Three-spin clusters in a Heisenberg magnet on an open ladder of four rungs

Site i has spin sᵢ and spin vector Sᵢ (ħ = 1). Enclose the lowest eigenvalue E₀ of
  (a) H = 4S₁·S₂ + 4S₁·S₃ + 4S₂·S₄ + S₃·S₄ + S₃·S₅ + S₄·S₆ + S₅·S₆ + 4S₅·S₇ + 4S₆·S₈ + 4S₇·S₈, with all spins 1/2
  (b) H = 4S₁·S₂ + 3S₁·S₃ + 3S₂·S₄ + 3S₃·S₄ + 2S₃·S₅ + 2S₄·S₆ + 3S₅·S₆ + 3S₅·S₇ + 3S₆·S₈ + 4S₇·S₈, with all spins 1/2

Bounds are rounded outwards (lower ones down, upper ones up). Percentages come from the rounded numbers as printed.

(a) Giving each term its own lowest eigenvalue, E₀ ≥ −21. On the doublets of three spins ½, the swaps 2Sᵢ·Sⱼ + ½ act as reflections in mirrors 60° apart. So a cluster with couplings u, v, w has the levels −(u + v + w)/4 ± R/2, with R² = u² + v² + w² − uv − uw − vw, and a quartet at (u + v + w)/4. Split H into these parts:
  S₁·S₂ + (4/3)S₁·S₃ has R² = 1 + 16/9 − 4/3 = 13/9, minimum −7/12 − √13/6
  3S₁·S₂ + 4S₂·S₄ has R² = 9 + 16 − 12 = 13, minimum −7/4 − √13/2
  (4/3)S₁·S₃ + S₃·S₄ has R² = 16/9 + 1 − 4/3 = 13/9, minimum −7/12 − √13/6
  (4/3)S₁·S₃ + S₃·S₅ has R² = 13/9, minimum −7/12 − √13/6
  S₄·S₆ + (4/3)S₆·S₈ has R² = 13/9, minimum −7/12 − √13/6
  S₅·S₆ + (4/3)S₅·S₇ has R² = 13/9, minimum −7/12 − √13/6
  (8/3)S₅·S₇ + 2S₇·S₈ has R² = 64/9 + 4 − 16/3 = 52/9, minimum −7/6 − √13/3
  (8/3)S₆·S₈ + 2S₇·S₈ has R² = 52/9, minimum −7/6 − √13/3
The shared terms add up: 1 + 3 = 4 for S₁·S₂; 4/3 + 4/3 + 4/3 = 4 for S₁·S₃; 4/3 + 8/3 = 4 for S₆·S₈, S₅·S₇; 2 + 2 = 4 for S₇·S₈. So E₀ ≥ −7 − 2√13 ≥ −14.2112.

For an upper bound, take a + 2b + c, where a = (1,2)(3,4)(5,7)(6,8), b = (1,3)(2,4)(5,7)(6,8), c = (1,3)(2,4)(5,6)(7,8) are products of singlets (↑↓ − ↓↑)/√2. Between two of them, Sᵢ·Sⱼ is −3/4 or 3/4 times the overlap if their bonds link i to j in an odd or even number of steps, and otherwise 0. So
  ⟨a|H|a⟩ = (3/4)(−4 − 1 − 4 − 4) = −39/4
  ⟨a|b⟩ = 1/2, ⟨a|H|b⟩ = (3/8)(−4 − 4 − 4 − 1 − 4 − 4) = −63/8
  ⟨a|c⟩ = 1/4, ⟨a|H|c⟩ = (3/16)(−4 − 4 − 4 − 1 − 1 − 4 − 4 − 4) = −39/8
  ⟨b|H|b⟩ = (3/4)(−4 − 4 − 4 − 4) = −12
  ⟨b|c⟩ = 1/2, ⟨b|H|c⟩ = (3/8)(−4 − 4 − 1 − 4 − 4 − 4) = −63/8
  ⟨c|H|c⟩ = (3/4)(−4 − 4 − 1 − 4) = −39/4
and ⟨H⟩ = [−39/4 + 4·(−63/8) + 2·(−39/8) + 4·(−12) + 4·(−63/8) − 39/4]/[1 + 4·(1/2) + 2·(1/4) + 4 + 4·(1/2) + 1] = −187/14 ≤ −13.3571.

Hence −14.2112 ≤ E₀ ≤ −13.3571, a gap of 6.4% of the trial energy's depth below the spectrum's mean (at 0). Numerically (uncertified) E₀ ≈ −13.5766, so the lower bound has 74% of the slack.

(b) Term by term, E₀ ≥ −45/2. Split H into these parts:
  3S₁·S₂ + 3S₁·S₃ has R² = 9 + 9 − 9 = 9, minimum −3
  S₁·S₂ + S₂·S₄ has R² = 1 + 1 − 1 = 1, minimum −1
  2S₂·S₄ + 2S₃·S₄ has R² = 4 + 4 − 4 = 4, minimum −2
  S₃·S₄ + S₄·S₆ has R² = 1, minimum −1
  2S₃·S₅ + 2S₅·S₆ has R² = 4, minimum −2
  S₄·S₆ + S₆·S₈ has R² = 1, minimum −1
  S₅·S₆ + S₆·S₈ has R² = 1, minimum −1
  3S₅·S₇ + 3S₇·S₈ has R² = 9, minimum −3
  S₆·S₈ + S₇·S₈ has R² = 1, minimum −1
Here 3 + 1 = 4 for S₁·S₂, S₇·S₈; 1 + 2 = 3 for S₂·S₄; 2 + 1 = 3 for S₃·S₄, S₅·S₆; 1 + 1 = 2 for S₄·S₆; 1 + 1 + 1 = 3 for S₆·S₈. So E₀ ≥ −15.

For an upper bound, take 3a + 2b + 2c + 2d, where a = (1,2)(3,4)(5,6)(7,8), b = (1,3)(2,4)(5,7)(6,8), c = (1,2)(3,4)(5,7)(6,8), d = (1,3)(2,4)(5,6)(7,8). So
  ⟨a|H|a⟩ = (3/4)(−4 − 3 − 3 − 4) = −21/2
  ⟨a|b⟩ = 1/4, ⟨a|H|b⟩ = (3/16)(−4 − 3 − 3 − 3 − 3 − 3 − 3 − 4) = −39/8
  ⟨a|c⟩ = 1/2, ⟨a|H|c⟩ = (3/8)(−4 − 3 − 3 − 3 − 3 − 4) = −15/2
  ⟨a|d⟩ = 1/2, ⟨a|H|d⟩ = (3/8)(−4 − 3 − 3 − 3 − 3 − 4) = −15/2
  ⟨b|H|b⟩ = (3/4)(−3 − 3 − 3 − 3) = −9
  ⟨b|c⟩ = 1/2, ⟨b|H|c⟩ = (3/8)(−4 − 3 − 3 − 3 − 3 − 3) = −57/8
  ⟨b|d⟩ = 1/2, ⟨b|H|d⟩ = (3/8)(−3 − 3 − 3 − 3 − 3 − 4) = −57/8
  ⟨c|H|c⟩ = (3/4)(−4 − 3 − 3 − 3) = −39/4
  ⟨c|d⟩ = 1/4, ⟨c|H|d⟩ = (3/16)(−4 − 3 − 3 − 3 − 3 − 3 − 3 − 4) = −39/8
  ⟨d|H|d⟩ = (3/4)(−3 − 3 − 3 − 4) = −39/4
and ⟨H⟩ = [9·(−21/2) + 12·(−39/8) + 12·(−15/2) + 12·(−15/2) + 4·(−9) + 8·(−57/8) + 8·(−57/8) + 4·(−39/4) + 8·(−39/8) + 4·(−39/4)]/[9 + 12·(1/4) + 12·(1/2) + 12·(1/2) + 4 + 8·(1/2) + 8·(1/2) + 4 + 8·(1/4) + 4] = −300/23 ≤ −13.0434.

Hence −15 ≤ E₀ ≤ −13.0434, a gap of 15% of the trial energy's depth below the spectrum's mean (at 0). Numerically E₀ ≈ −13.4599, so the lower bound has 79% of the slack.